Magnetization steps of spins 1 on an 11-site fragment of the square lattice

All 11 sites have spin s = 1. H = Σ J Sᵢ·Sⱼ over 12 bonds:
J = 1 on 1–2, 1–6, 2–3, 2–7, 3–4, 5–6, 5–10, 6–7, 6–11, 8–9, 9–10, 10–11
Bound the lowest energy E(S) of each total spin. With M the total Sᶻ, which M are provably the ground state's in H − hM?

Bounds on E(S) are rounded outwards (lower ones down, upper ones up), and the largest ε is rounded up. Gaps, steps and percentages come from the printed numbers.

The polarized state has E(11) = 12×1 = 12. A magnon Σ uᵢS⁻ᵢ lowers this by ε if εuᵢ = Σⱼ J sⱼ(uᵢ − uⱼ). Here Σⱼ J sⱼ is 2 on {1,3,5,7,9,11}, 3 on {2,10}, 1 on {4,8} and 4 on {6}, which leads to ε(ε − 1)(ε − 2)²(ε³ − 7ε² + 12ε − 2)(ε⁴ − 12ε³ + 47ε² − 66ε + 22) = 0. The largest ε is the top root of ε⁴ − 12ε³ + 47ε² − 66ε + 22, just under 5.5244. With each spin split into 2s spins 1/2, magnons are bosons whose hard cores and SᶻSᶻ repulsion (J > 0) only raise the energy, so E(11 − k) ≥ 12 − 5.5244k, and ε is the saturation field.

For S = 5, split H − 3M into solvable pieces, whose minima add up to a lower bound. S(A) sums the spins on the sites A, and a ⊗ b → c gives the sizes of two spins and of their sum. M′ is a piece's own M:
  S₂·S₃ − M′ is least at 1 ⊗ 1 → 0: −2 − 1×0 = −2; likewise S₉·S₁₀
  S₃·S₄ − 2M′ is least at 1 ⊗ 1 → 1: −1 − 2×1 = −3; likewise S₈·S₉
  0.75 S₂·S(1,7) − 1.5M′ is least at 1 ⊗ 2 → 1: 0.75×(−3) − 1.5×1 = −3.75; likewise S₁₀·S(5,11)
  0.5 S₆·S(1,7) − M′ is least at 1 ⊗ 2 → 1: 0.5×(−3) − 1×1 = −2.5; likewise S₆·S(5,11)
  0.25 S₆·S(1,5,7,11) is least at 1 ⊗ 4 → 3: 0.25×(−5) = −1.25
  0.25 S(1,7)·S(2,6) − 0.5M′ is least at 2 ⊗ 2 → 1: 0.25×(−5) − 0.5×1 = −1.75; likewise S(5,11)·S(6,10)
Bonds in several pieces get their full J: 0.75 + 0.25 = 1 on 1–2; 0.5 + 2×0.25 = 1 on 1–6 (and bonds equivalent by symmetry). The pieces' fields total 1.5 + 1 + 0.5 = 3 on 1, 2, 5, 7, 10, 11; 2 + 1 = 3 on 3, 9; 2 on 4, 8; 2×1 + 2×0.5 = 3 on 6. The field missing on single spins costs at most 2×1×1 = 2. The sum is −2×2 − 2×3 − 2×3.75 − 2×2.5 − 1.25 − 2×1.75 − 2 = −29.25, so at M = S, E(S) ≥ −29.25 + 3S.

A moment bound minimizes ⟨H⟩ requiring only ⟨O†O⟩ ≥ 0 for spin polynomials O of a given degree (at degree 3, scalars and vectors on connected sites), and that S² acts as S(S+1) in the moments used. From degree 2 it also uses two facts about a sector's lowest state: ⟨[H, Sᵢ·Sⱼ×Sₖ]⟩ = 0, and ⟨[O, [H, O]]⟩ ≥ 0 for O = Σ c Sᵢ·Sⱼ. At S = 5 the sizes are 21 (<0.1 s), 442 (0.3 s) and 849 (0.6 s) moments. Certified bounds on E(S), with the pieces retuned for each S:
S | multiplets | magnons ≥ | pieces ≥ | degree 1 ≥ | degree 2 ≥ | degree 3 ≥ | trial ≤
10 | 10 | 6.475 | 6.333 | −5.849 | 6.397 | 6.475 | 6.476
9 | 55 | 0.951 | 1.000 | −9.879 | 1.588 | 1.778 | 1.806
8 | 209 | −4.574 | −3.778 | −13.353 | −2.584 | −2.366 | −2.307
7 | 605 | −10.098 | −8.000 | −16.271 | −6.185 | −5.985 | −5.910
6 | 1397 | −15.622 | −11.250 | −18.641 | −9.233 | −9.022 | −8.921
5 | 2640 | −21.147 | −14.250 | −20.493 | −11.712 | −11.553 | −11.486
4 | 4125 | −26.671 | −15.500 | −21.884 | −13.531 | −13.323 | −13.156
3 | 5313 | −32.196 | −16.143 | −22.887 | −14.785 | −14.666 | −14.598
2 | 5500 | −37.720 | −16.715 | −23.573 | −15.576 | −15.443 | −15.346
1 | 4213 | −43.244 | −17.000 | −24.001 | −15.963 | −15.916 | −15.907
0 | 1585 | −48.769 | −17.000 | −21.885 | −14.945 | −14.818 | −14.767

Relative to the spectrum's width, about 12 + 15.907 = 27.907, the worst gaps to the trial energies are 122% for magnons (at S = 0), 9.9% for pieces (at S = 5), 44% for degree 1 (at S = 10), 1.3% for degree 2 (at S = 4) and 0.60% for degree 3 (at S = 4).

M = S is lowest wherever its trial energy − hS is below the lower bound − hS′ of every other spin S′. That proves these steps below saturation:
  M = 1 between h = 0 and −15.443 + 15.907 = 0.464
  M = 2 between h = −15.346 + 15.916 = 0.57 and −14.666 + 15.346 = 0.68
  M = 3 between h = −14.598 + 15.443 = 0.845 and −13.323 + 14.598 = 1.275
  M = 4 between h = −13.156 + 14.666 = 1.51 and −11.553 + 13.156 = 1.603
  M = 5 between h = −11.486 + 13.323 = 1.837 and −9.022 + 11.486 = 2.464
  M = 6 between h = −8.921 + 11.553 = 2.632 and −5.985 + 8.921 = 2.936
  M = 7 between h = −5.91 + 9.022 = 3.112 and −2.366 + 5.91 = 3.544
  M = 8 between h = −2.307 + 5.985 = 3.678 and 1.778 + 2.307 = 4.085
  M = 9 between h = 1.806 + 2.366 = 4.172 and 6.475 − 1.806 = 4.669
  M = 10 between h = 6.476 − 1.778 = 4.698 and 12 − 6.476 = 5.524
The widest of these, at 10/11 of the full M, spans 15% of the saturation field. With the upper and lower bounds swapped, the same test shows that S = 0 is never lowest at any h ≥ 0. The graph is bipartite, so Lieb–Mattis gives S = 1 at h = 0 without any numerics.